Choosing moments to bound the energy of a C₁₂H₁₂ hydrocarbon with one pentagon in the Hubbard model

The molecule is C₁₂H₁₂, with the SMILES C=CC(=C)C=C1C(=C)C=CC1=C. Its 12 carbons, numbered in that order, have one π orbital each, and the 12 bonds are 1–2–3–4, 5–6–7–8, 9–10–11–12, 3–5, 6–11 and 7–9. The Hamiltonian is H = −t Σ hᵢⱼ + U Σ nᵢ↑nᵢ↓, where hᵢⱼ = Σσ (c†ᵢσ cⱼσ + h.c.) hops along a bond. Here t = 1 and U = 4, so energies are in units of t.

E₀ is the lowest energy of this finite lattice model with 12 π electrons. Which of 10 families of constraints raise a lower bound on it most cheaply?

Bounds are rounded outwards (lower ones down, upper ones up). Unless stated otherwise, gaps and percentages come from the printed numbers.

The Hückel levels are −2.33807, −1.84051, −1.24698, −1, −0.65476, −0.29706, 0.38265, 0.44504, 0.81949, 1.74577, 1.80194 and 2.18250, so 12 free electrons close a shell below a gap of 0.67971, at a total of −14.75. With the interaction, the best determinant found, which breaks spin symmetry with |n↑ − n↓| up to 0.89, gives E₀ ≤ −5.2285, and a Lanczos vector of spin 0 over 853,776 determinants gives E₀ ≤ −6.7400. Their difference, 1.5115, serves as the correlation energy.

A ground state makes the matrix ⟨A†B⟩ positive semidefinite for A, B in any list of operators, and has ⟨A†(Σnᵢ − 12)⟩ = 0, so the least ⟨H⟩ under these conditions is a lower bound. The first list has 1, cᵢσ, nᵢ, nᵢ↑nᵢ↓, cᵢ↑cᵢ↓, the spins Sᵢ and their adjoints. Averaging over spin rotations and the symmetry (7↔11, 8↔12, 9↔10) leaves 309 unknown moments, and the bound is −14.7471. No state has the optimal moments found. They make atom 2 empty, single and double with probabilities p₀ = 0.000, p₁ = 1.000 and p₂ = 0.000, for which Cauchy–Schwarz limits √(⟨h₁₂⟩² + ⟨h₂₃⟩²) to √(8p₁)(√p₀ + √p₂) = 0.00, yet they have √(1.824² + 0.803²) = 1.99.

At atom 3 the equations of motion are
  [c₃↑, H] = −c₂↑ − c₄↑ − c₅↑ + 4n₃↓c₃↑,
  [n₃↓c₃↑, H] = 4n₃↓c₃↑ − (n₃↓c₂↑ − S⁻₃c₂↓ + c†₂↓c₃↑c₃↓) − (n₃↓c₄↑ − S⁻₃c₄↓ + c†₄↓c₃↑c₃↓) − (n₃↓c₅↑ − S⁻₃c₅↓ + c†₅↓c₃↑c₃↓).
They suggest some of these 10 candidates, each taken together with adjoints, spin-rotated images and i ↔ j:
- Hubbard operators: nᵢ↓cᵢ↑ on the 12 atoms
- bond hops: c†ᵢσ cⱼσ′ on the 12 bonds
- spin-dressed electrons: Sᶻᵢcⱼ↑ + S⁻ᵢcⱼ↓ on the 12 bonds
- charge-dressed electrons: nᵢcⱼ↑ on the 12 bonds
- exchange operators: Sᵢ·Sⱼ on the 12 bonds
- distant spin dressings: Sᶻᵢcₖ↑ + S⁻ᵢcₖ↓ on the 16 pairs i, k two bonds apart
- distant pairs: cᵢσ cₖσ′ on the 16 pairs i, k two bonds apart
- two-site density matrices: ρ ⪰ 0 on the 12 bonds
- three-site density matrices: ρ ⪰ 0 on the 16 connected triples
- stationarity conditions: ⟨[H, A†B]⟩ = 0, true of any eigenstate, for A and B of the form cᵢ↑ or nᵢ↓cᵢ↑

Each round tries every candidate left. The table gives the share of the remaining gap that it closes, and in brackets the moments that it adds. Of those that close at least 2% and a third of the round's largest share, the best per added moment is kept. A row ends when its family is kept. We stop after six rounds. Figures for sets whose bounds aren't printed use unrounded values.

candidate | round 1 | round 2 | round 3 | round 4 | round 5 | round 6
Hubbard operators | 87% (123) | 77% (97)
bond hops | 83% (383) | 73% (366) | 9% (366) | 18% (334) | 0.3% (289) | 1% (246)
spin-dressed electrons | 0% (311) | 43% (285) | 57% (425)
charge-dressed electrons | 65% (311) | 43% (285) | 18% (425) | 6% (655) | 6% (921) | 10% (815)
exchange operators | 0% (188) | 0% (188) | 0% (188) | 0% (188) | 0% (164) | 0% (132)
distant spin dressings | 0% (460) | 17% (460) | 31% (593) | 55% (905)
distant pairs | 0.3% (249) | 9% (249) | 0% (228) | 18% (228) | 0% (208) | 0% (197)
two-site density matrices | 42% (26)
three-site density matrices | 76% (780) | 58% (754) | 21% (722) | 34% (605) | 4% (563)
stationarity conditions | 0% (159) | 0.1% (151) | 1% (114) | 1% (114) | 1% (114) | 4% (90)

round | added | moments | largest block | seconds for the kept set | E₀ ≥ | gap/correlation energy
1 | two-site density matrices | 335 | 18 | 0.3 | −11.3694 | 306%
2 | Hubbard operators | 432 | 18 | 0.3 | −7.8175 | 71%
3 | spin-dressed electrons | 857 | 35 | 0.9 | −7.1987 | 30%
4 | distant spin dressings | 1762 | 56 | 3.8 | −6.9447 | 14%
5 | three-site density matrices | 2325 | 56 | 11 | −6.9373 | 13%
6 | stationarity conditions | 2415 | 56 | 11 | −6.9299 | 13%

The spin-dressed electrons work together with the two-site density matrices: they raise the bound by under 0.001 in round 1, but by 2.010 in round 2. Once the Hubbard operators are in, the gain from bond hops falls from 3.381 to 0.102. Leaving one family out of the final set multiplies its gap by 1.00 (two-site density matrices), 3.7 (Hubbard operators), 2.9 (spin-dressed electrons), 1.50 (distant spin dressings), 1.07 (three-site density matrices) and 1.04 (stationarity conditions).

Here are some uncertified moments of the optima found, beside the symmetry-averaged trial state's. Some spin correlations are left out.

moment | round 1 | round 2 | round 6 | trial state
⟨n₁⟩ | 1.000 | 1.001 | 1.000 | 1.000
⟨n₂⟩ | 1.000 | 0.999 | 1.000 | 1.000
⟨n₃⟩ | 0.999 | 0.997 | 1.000 | 1.000
⟨n₄⟩ | 0.998 | 1.002 | 1.000 | 1.000
⟨n₅⟩ | 0.998 | 0.998 | 0.996 | 0.998
⟨n₆⟩ | 1.002 | 1.002 | 1.003 | 1.002
⟨n₇⟩ | 1.003 | 1.000 | 1.000 | 1.000
⟨n₁↑n₁↓⟩ | 0.070 | 0.063 | 0.073 | 0.074
⟨n₂↑n₂↓⟩ | 0.070 | 0.092 | 0.096 | 0.097
⟨n₃↑n₃↓⟩ | 0.046 | 0.113 | 0.116 | 0.118
⟨n₄↑n₄↓⟩ | 0.045 | 0.050 | 0.064 | 0.071
⟨n₅↑n₅↓⟩ | 0.053 | 0.079 | 0.094 | 0.100
⟨n₆↑n₆↓⟩ | 0.054 | 0.102 | 0.114 | 0.119
⟨n₇↑n₇↓⟩ | 0.059 | 0.112 | 0.117 | 0.118
⟨h₁₂⟩ | 1.387 | 1.261 | 1.313 | 1.326
⟨h₂₃⟩ | 1.142 | 0.844 | 0.667 | 0.649
⟨h₃₄⟩ | 1.151 | 1.085 | 1.122 | 1.203
⟨h₃₅⟩ | 1.158 | 0.904 | 0.800 | 0.712
⟨h₅₆⟩ | 1.238 | 1.012 | 1.130 | 1.175
⟨h₆₇⟩ | 0.959 | 0.801 | 0.693 | 0.633
⟨h₇₈⟩ | 1.275 | 1.102 | 1.157 | 1.230
⟨S₁·S₂⟩ | – | – | −0.552 | −0.559
⟨S₂·S₃⟩ | – | – | −0.153 | −0.138
⟨S₃·S₄⟩ | – | – | −0.429 | −0.466
⟨S₃·S₅⟩ | – | – | −0.212 | −0.164
⟨S₅·S₆⟩ | – | – | −0.408 | −0.421
⟨S₆·S₇⟩ | – | – | −0.142 | −0.118

With the multipliers checked in interval arithmetic, the families kept give −6.9299 ≤ E₀ ≤ −6.7400. For other values of U, here is the bracket with the first list and Hubbard operators, and the share of it that one more family closes.

U | 1 | 2 | 8 | 16
E₀ ≤ | −12.021 | −9.809 | −3.859 | −2.010
E₀ ≥ | −12.202 | −10.344 | −5.068 | −2.848
bond hops | 0% | 1% | 3% | 2%
spin-dressed electrons | 56% | 57% | 61% | 66%
charge-dressed electrons | 22% | 19% | 20% | 17%
exchange operators | 0% | 0% | 0% | 0%
distant spin dressings | 41% | 38% | 22% | 12%
distant pairs | 0% | 0% | 0% | 0%
two-site density matrices | 0% | 0% | 0% | 0%
three-site density matrices | 7% | 12% | 30% | 36%
stationarity conditions | 0% | 0% | 0% | 0%